A moment bootstrap for the spinless t–V model on the square lattice of plaquettes at n = 3/8

Spinless fermions move on an infinite two-dimensional lattice with sites A, B, C and D in each cell. Each cell's bonds, with the far end's cell offset in brackets, are of two types:
  α (in plaquettes): A–B, A–C, B–D, C–D, with t = 1, V = 3
  β (between plaquettes): B–A(1,0), D–C(1,0), C–A(0,1), D–B(0,1), with t = 0.7, V = 2.1
Each site has four bonds.

  H = Σ_bonds [−t T_ij + V n_i n_j],

with T_ij = c†_i c_j + h.c. and n_i = c†_i c_i. There are n = 3/8 fermions per site, or 3/2 per cell, and e is the ground-state energy per site. Which families of operators raise the lower bound on e most?

Bounds on e are rounded outwards (lower ones down, upper ones up), and a tiny safety margin can shift even round values. Gaps and percentages come from the rounded bounds.

For any operators O_a, the matrix ⟨O_a† O_b⟩ is positive semidefinite. The expectation values (moments) of a ground state averaged over the symmetries of H obey this. So the least energy of all symmetric moments that do, and that have the given density, is a lower bound, which a sum of squares certifies. Sites are named by position, so B10 is site B of cell (1,0). The equation of motion
  [c(A11), H] = −0.7 [c(B01) + c(C10)] − [c(B11) + c(C11)] + 2.1 [n(B01) + n(C10)] c(A11) + 3 [n(B11) + n(C11)] c(A11)
suggests which O to try.

Positive density matrices on single bonds, kept throughout, give e ≥ −1.2751. At that optimum the amplitudes g = ⟨c†_i c_j⟩ around a site have Σg² = 4 × 0.375² ≈ 0.563, above Pauli's limit ⟨n⟩(1 − ⟨n⟩) = 0.375 × 0.625 ≈ 0.234. Operators are taken from windows: those of radius 0 to 4, counted in bonds, around the sites A00 B00 C00 hold 3, 10, 21, 36 and 55 sites. Taking as O every c_i and c†_i in the largest window gives −0.6848. With windows of radius 0, 1, 2, 3 and 4 this bound is −1.2097, −0.7445, −0.7086, −0.6914 and −0.6848.

Upper bounds come from trial states. Uncorrelated sites, filled at random, have energy 459/640. A Hartree–Fock state in a tripled cell (densities that differ by up to 0.89 on equivalent sites) gives e ≤ −0.2785. Separate strips holding 7/8 of the bonds, in matrix-product states of bond dimension 50, give e ≤ −0.2647. Large domains of trial states with densities 1/4 and 1/2 give e ≤ −0.3054. A gap is the distance from a lower bound to −0.3054, relative to the energy 459/640 + 0.3054 ≈ 1.0226 gained over the uncorrelated sites.

Each round now tries every remaining family and keeps the best. One-site operators fill the window of radius 3, and the others that of radius 2, which has 30 bonds. Here a pair i, j is a bond; a triple i, j, k is any three connected sites; l is two bonds from i; ñ_i = n_i − ½. Adjoints are included. The 6-site ρ is the density matrix of the sites A00 B00 C00 D00 A01 B01. A ground state also has ⟨[H, O]⟩ = 0, which is tried for number-conserving O of low degree whose equation needs no new moments. Trials above a size limit were skipped. Each entry is the rise of the rounded lower bound, in percent of the distance 0.3794 from −0.6848 to the upper bound, and 0 stands for anything under 0.05.
family | new moments at first | round 1 | round 2 | round 3
{n_i, c†_i c_j} | 234 | 0 | 0.4 | 0.1
c_i c_j | 60 | 0 | 0 | 0
ñ_i c_j | 407 | 54.5 | kept | kept
ñ_i ñ_j | 59 | 0 | 0 | 0
c_i c_j c_k | 403 | 0 | 1.0 | 0
c†_i c_l | 301 | 0 | 0 | 0
ñ_i c_l | 936 | 0 | not tried | not tried
6-site ρ | 236 | 46.3 | 10.0 | kept
⟨[H, O]⟩ = 0 | 0 | no equations | 0.2 | 0.2
Once ñ_i c_j is in, the gain from c_i c_j c_k grows from 0% to 1.0%. Most of what 6-site ρ offered in round 1 is also supplied by ñ_i c_j.

In the ladder each row adds to those above it. The last columns are some uncertified means at one optimum. Sums and limits use their unrounded values.
added | moments | largest matrix | seconds for this solve alone | lower bound | gap | T_ij on α | n_i n_j on α | T_ij on β | n_i n_j on β | Σg² | Pauli's limit
bonds only | 5 | 2 | <0.1 | −1.2751 | 95% | 0.750 | 0.000 | 0.750 | 0.000 | 0.563 | 0.234
c_i | 73 | 55 | 0.1 | −0.6848 | 37% | 0.438 | 0.000 | 0.352 | 0.000 | 0.158 | 0.234
ñ_i c_j | 480 | 115 | 1 | −0.4779 | 17% | 0.394 | 0.015 | 0.255 | 0.025 | 0.110 | 0.234
6-site ρ | 675 | 115 | 1 | −0.4399 | 13% | 0.358 | 0.022 | 0.294 | 0.027 | 0.107 | 0.234
⟨[H, O]⟩ = 0 | 675 | 115 | 2 | −0.4392 | 13% | 0.351 | 0.021 | 0.293 | 0.025 | 0.105 | 0.234

From the bound −0.4392 after round 3, leaving out c_i costs 0.0937; ñ_i c_j costs 0.0686; 6-site ρ costs 0.0380; ⟨[H, O]⟩ = 0 costs 0.0007.

The gap 0.1338 of the best bound splits among the terms of H by the difference of their uncertified means:
term | coefficient per site | mean in the bound | in the best trial state | part of the gap
T_ij on α bonds | −1 | 0.3509 | 0.3440 | 0.007
n_i n_j on α bonds | 3 | 0.0213 | 0.0156 | −0.017
T_ij on β bonds | −0.7 | 0.2933 | 0.1261 | 0.117
n_i n_j on β bonds | 2.1 | 0.0253 | 0.0381 | 0.027

Result: −0.4392 ≤ e ≤ −0.3054, a gap of 13%. The best single-domain mean-field energy found, −0.2785, is too high by 0.0269 to 0.1607.